Be³⁺ in a harmonic wire, m = 2, odd in z: finding a lower bound with a short, complete proof

An electron moves at distance r from a charge 4 fixed at the origin, and at distance ρ from the z axis. A harmonic trap centred on the origin has frequency 0 along z and 5 across. E is the lowest level with angular momentum 2 about the z axis that is odd in z. In atomic units
  H = −∇²/2 + V, with V = 25ρ²/2 − 4/r.
A large variational calculation gives E ≈ 12.49123 (computed), and the continuum for this symmetry starts at 15. The task is to prove a lower bound without a basis set, and to find an upper bound.

The configurations are 0 ≤ ρ ≤ r. The lowest state is unique and has no nodes beyond those that its symmetry forces, so it is χ times a function of r and ρ, where χ = (x + iy)²z. As ∇²χ = 0, ∇²(χf) = χΔf, where Δf = ∇²f + 2∇χ·∇f/χ. Then
  |∇r|² = 1, |∇ρ|² = 1, ∇r·∇ρ = ρ/r, Δr = 8/r, Δρ = 5/ρ.

The local energy of φ = χ exp(−S) is
  W = Hφ/φ = V + ΔS/2 − |∇S|²/2.
For any state ψ of this form, integration by parts gives ⟨ψ|H − W|ψ⟩ = ∫|∇ψ − ψ∇φ/φ|²/2 ≥ 0, so E ≥ inf W (Barta's inequality). Here S must be finite inside the region. It may have cusps, but no kink across a surface, which would add a delta function to W. To be checked by hand, the proof must be short, so allow at most 15 terms in the numerator of W minus a constant, as one fraction in r and ρ. Limits are for ε → 0⁺. Proved bounds are rounded outwards, the window comes from the printed bounds, and its percentage is rounded up.

A beam search adds simple terms to S one at a time, within that limit, with constants sized from the variational calculation. At each step it keeps up to three forms of S, judged by their gap to the computed E and the length of the numerator, and in all it tries about 100. The steps below retrace the winning form, and show in hindsight that all but the last fall short of the final bound. Each new term is compared with others that are picked afterwards, from those that do clearly worse, or from the best few of those that are too long for the search.

Start with S = αr, for which
  W = 4(α − 1)/r − α²/2 + 25ρ²/2.
A search over simple configurations finds one that bounds inf W from above.
  At r = 1/ε, ρ = 0 (far away, along the axis), W tends to W₁ = −α²/2.
So inf W ≤ W₁ = −α²/2. Whatever the coefficients, that is at most 0.

Some candidates for a term βf, with all the coefficients optimized (computed):
  f | terms in the numerator | best β | inf W
  ρ²/(1 + r²) | 20 | no gain (meaning under about 1% of what is left to gain)
  ln(1 + r² − ρ²) | 15 | no gain
  ρ² | 4 | 2.0 | 11.3
  ρ²/r | 6 | 2.4 | −0.2
  ρ | 5 | 2.6 | 10.3
  r² | 5 | no gain
  ln(2 + ρ) | 9 | 6.8 | 9.8
Another candidate within the limit, rρ²/(0.5 + r), does better at this step. But the winning form has f = ρ², for which Δf = 12, so that S = αr + βρ² and
  W = 4(α − 1)/r + 6β − α²/2 − 2αβρ²/r + (25 − 4β²)ρ²/2.
A search over simple configurations finds a few that bound inf W from above.
  At r = 0.5, ρ = 0.5 (perpendicular to the axis), W is W₁ = −α²/2 − αβ − β²/2 + 8α + 6β − 39/8.
  At r = 1/ε, ρ = 0 (far away, along the axis), W tends to W₂ = 6β − α²/2.
  At r = 1, ρ = 1 (perpendicular to the axis), W is W₃ = −α²/2 − 2αβ − 2β² + 4α + 6β + 17/2.
So inf W ≤ W₁/5 + 3W₂/10 + W₃/2 = −α²/2 − 6αβ/5 − 11β²/10 + 18α/5 + 6β + 131/40 = 1765/152 − (5α + 6β − 18)²/50 − (19β − 42)²/950. Whatever the coefficients, that is at most 11.62.

Some candidates for a term γf, with all the coefficients optimized (computed):
  f | terms in the numerator | best γ | inf W
  ln(0.3 + ρ) | 11 | 0.11 | 11.48
  ln(3 + r² − ρ²) | 18 | 1.4 | 12.25
  ln(3 + r²) | 12 | 0.75 | 11.48
  ρ²/r | 8 | −0.30 | 11.96
  ρ²/(3 + r²) | 23 | −1.6 | 12.06
  r² | 6 | no gain
  ρ⁶/r⁵ | 11 | −0.17 | 11.82
Another candidate within the limit, ρ³/r², does better at this step. But the winning form has f = ρ²/r, for which Δf = 12/r − 10ρ²/r³, so that S = αr + βρ² + γρ²/r and
  W = 2(2α + 3γ − 2)/r − 5γρ²/r³ + 6β + 25ρ²/2 − (α − γρ²/r²)²/2 − (2γρ/r + 2βρ)²/2 − ρ(2γρ/r + 2βρ)(α − γρ²/r²)/r.
A search over simple configurations finds a few that bound inf W from above.
  At r = ε, ρ = 0 (at the origin, along the axis), εW tends to C₁ = 4α + 6γ − 4, which must not be negative.
  At r = 1/ε, ρ = 0 (far away, along the axis), W tends to W₁ = 6β − α²/2.
  At r = 1, ρ = 1 (perpendicular to the axis), W is W₂ = −α²/2 − 2αβ − αγ − 2β² − 2βγ − γ²/2 + 4α + 6β + γ + 17/2.
So inf W ≤ W₁/2 + W₂/2 + 5C₁/12 = −α²/2 − αβ − αγ/2 − β² − βγ − γ²/4 + 11α/3 + 6β + 3γ + 31/12 = 433/36 − (6α + 6β + 3γ − 22)²/72 − (6β + 3γ − 14)²/72. Whatever the coefficients, that is at most 12.03.

Some candidates for a term δf, with all the coefficients optimized (computed):
  f | terms in the numerator | best δ | inf W
  ρ⁴/(0.5 + r)³ | 41 | −0.30 | 12.27
  ρ | 12 | 0.22 | 12.16
  ln(3 + r) | 14 | no gain
  ρ³/r² | 15 | −0.23 | 12.20
  ln(1 + r² − ρ²) | 28 | 0.42 | 12.26
  ρ⁴/r² | 12 | −0.088 | 12.26
The winning form has f = ρ⁴/r², for which Δf = 32ρ²/r² − 26ρ⁴/r⁴, so that S = αr + βρ² + γρ²/r + δρ⁴/r².
The optimum has α ≈ 1.60, β ≈ 2.27, γ ≈ −0.401 and δ ≈ −0.0884. To leave room to round the coefficients, aim for E ≥ 12.23.

Round the coefficients to fractions one at a time, optimizing the rest again. Repeat with larger denominators, and keep the shortest proof found. With S = 8r/5 + 113ρ²/50 − 2ρ²/(5r) − 2ρ⁴/(25r²),
  ∂S/∂r = 8/5 + 2ρ²/(5r²) + 4ρ⁴/(25r³)
  ∂S/∂ρ = −4ρ/(5r) − 8ρ³/(25r²) + 113ρ/25
  ΔS = 8/r + 4ρ²/r³ + 678/25 − 64ρ²/(25r²) + 52ρ⁴/(25r⁴)
Multiply W − 12.23 by D = 2500r⁶, which is positive, one part at a time:
  D(V − 12.23) = −10000r⁵ − 30575r⁶ + 31250r⁶ρ²
  DΔS/2 = 10000r⁵ + 5000r³ρ² + 33900r⁶ − 3200r⁴ρ² + 2600r²ρ⁴
  D|∇S|²/2 = 8(20r³ + 5rρ² + 2ρ⁴)² + 8ρ²(20r³ + 5rρ² + 2ρ⁴)(−20r + 113r² − 8ρ²) + 2r²ρ²(−20r + 113r² − 8ρ²)²
    = 3200r⁶ − 800r⁴ρ² − 600r²ρ⁴ + 9040r⁵ρ² + 4520r³ρ⁴ − 480rρ⁶ + 25538r⁶ρ² − 3616r⁴ρ⁴ + 1936r²ρ⁶ − 96ρ⁸
  N = D(W − 12.23) = 5000r³ρ² + 125r⁶ − 2400r⁴ρ² + 3200r²ρ⁴ − 9040r⁵ρ² − 4520r³ρ⁴ + 480rρ⁶ + 5712r⁶ρ² + 3616r⁴ρ⁴ − 1936r²ρ⁶ + 96ρ⁸
Put ρ = rv, with r ≥ 0 and 0 ≤ v ≤ 1. Then
  N = 125r⁶ + 5000r⁵v² − 2400r⁶v² − 9040r⁷v² + 5712r⁸v² + 3200r⁶v⁴ − 4520r⁷v⁴ + 3616r⁸v⁴ + 480r⁷v⁶ − 1936r⁸v⁶ + 96r⁸v⁸
Rounding each coefficient down gives N ≥ Q, where
  Q = r⁵Q₁
  Q₁ = 125r + 5000v² − 2400rv² − 9040r²v² + 5710r³v² + 3200rv⁴ − 4520r²v⁴ + 3610r³v⁴ + 480r²v⁶ − 1940r³v⁶ + 96r³v⁸
    Its terms come closest to cancelling near r = 1.1, v² = 1, so try simple squares, including some that are small there, and choose among them by linear programming:
    = 101v²(7 − 6r)² + 30rv²(9 − 8r)² + rv⁴(532 + 249v²)(6 − 5r)²/6 + 2293rv²(1 − r)² + 1485rv²(1 − r)²(1 − v⁴) + 5r(1 − v²)(5 − 16rv²)² + rv²(1 + 10r² + 10v² + 132r²v² + 5v⁴ + 20r²v⁴)(1 − v²)² + 5rv⁶(1 + 4r²)(1 − v⁴) + 51v² + 2r³v² + 4r³v⁴/3 + 3r³v⁶/2 + 4r³v⁸
In the final forms, every term is a product of squares and of factors that are nonnegative in the allowed ranges, so W ≥ 12.23 everywhere, and E ≥ 12.23.

For an upper bound, try ψ = χP exp(−S), with S = αr and P a polynomial. With the parameters optimized (computed), a constant polynomial gives 14.832. Add up to three more terms, one at a time, for as long as each closes at least 5% of the gap to the computed E and leaves the working short.
For the first of them, eight candidates are tried. The best, and a few of those that do clearly worse, would give:
  r³: 14.108
  ρ²: 13.999
  r² − ρ²: 13.592
Keep r² − ρ².
The other seven are tried for the next term, and are listed in the same way:
  rρ²: 13.487
  ρ⁴: 13.487
  r⁴: 13.354
  r: 13.440
  r³: 13.428
Keep r⁴.
The other six are tried for the next term, and are listed in the same way:
  ρ²: 13.211
  r: 13.180
  rρ²: 13.297
Keep r.

Take S = 11r/2 and P = 1 − 10(r² − ρ²) + r⁴ − 5r. By the variational principle E ≤ ⟨WP² + |∇P|²/2⟩/⟨P²⟩, where ⟨X⟩ is the mean of X with weight |χ|² exp(−2S). Here
  W = V + ΔS/2 − |∇S|²/2 = 18/r − 121/8 + 25ρ²/2
  P² = 1 − 10r + 5r² + 20ρ² + 100r³ − 100rρ² + 102r⁴ − 200r²ρ² + 100ρ⁴ − 10r⁵ − 20r⁶ + 20r⁴ρ² + r⁸
  |∇P|²/2 = 25/2 + 100r − 100ρ²/r + 200r² − 200ρ² − 20r³ − 80r⁴ + 80r²ρ² + 8r⁶
Averaged over directions with weight |χ|², ρ² → 2r²/3, ρ⁴ → 16r⁴/33 and ρ⁶ → 160r⁶/429. The radial integral has the weight r⁸, with r from 0 to ∞. Every integrand is then a polynomial times an exponential, and ∫rⁿ exp(−kr) = n!/kⁿ⁺¹.
With the exact means, ⟨P²⟩ ≈ 29.8597 and ⟨WP² + |∇P|²/2⟩ ≈ 394.109, which proves E ≤ 13.199.

Together, 12.23 ≤ E ≤ 13.199, a window of 0.969. The continuum for this symmetry starts at 15, so the state is bound, and the window is at most 54% of its binding energy.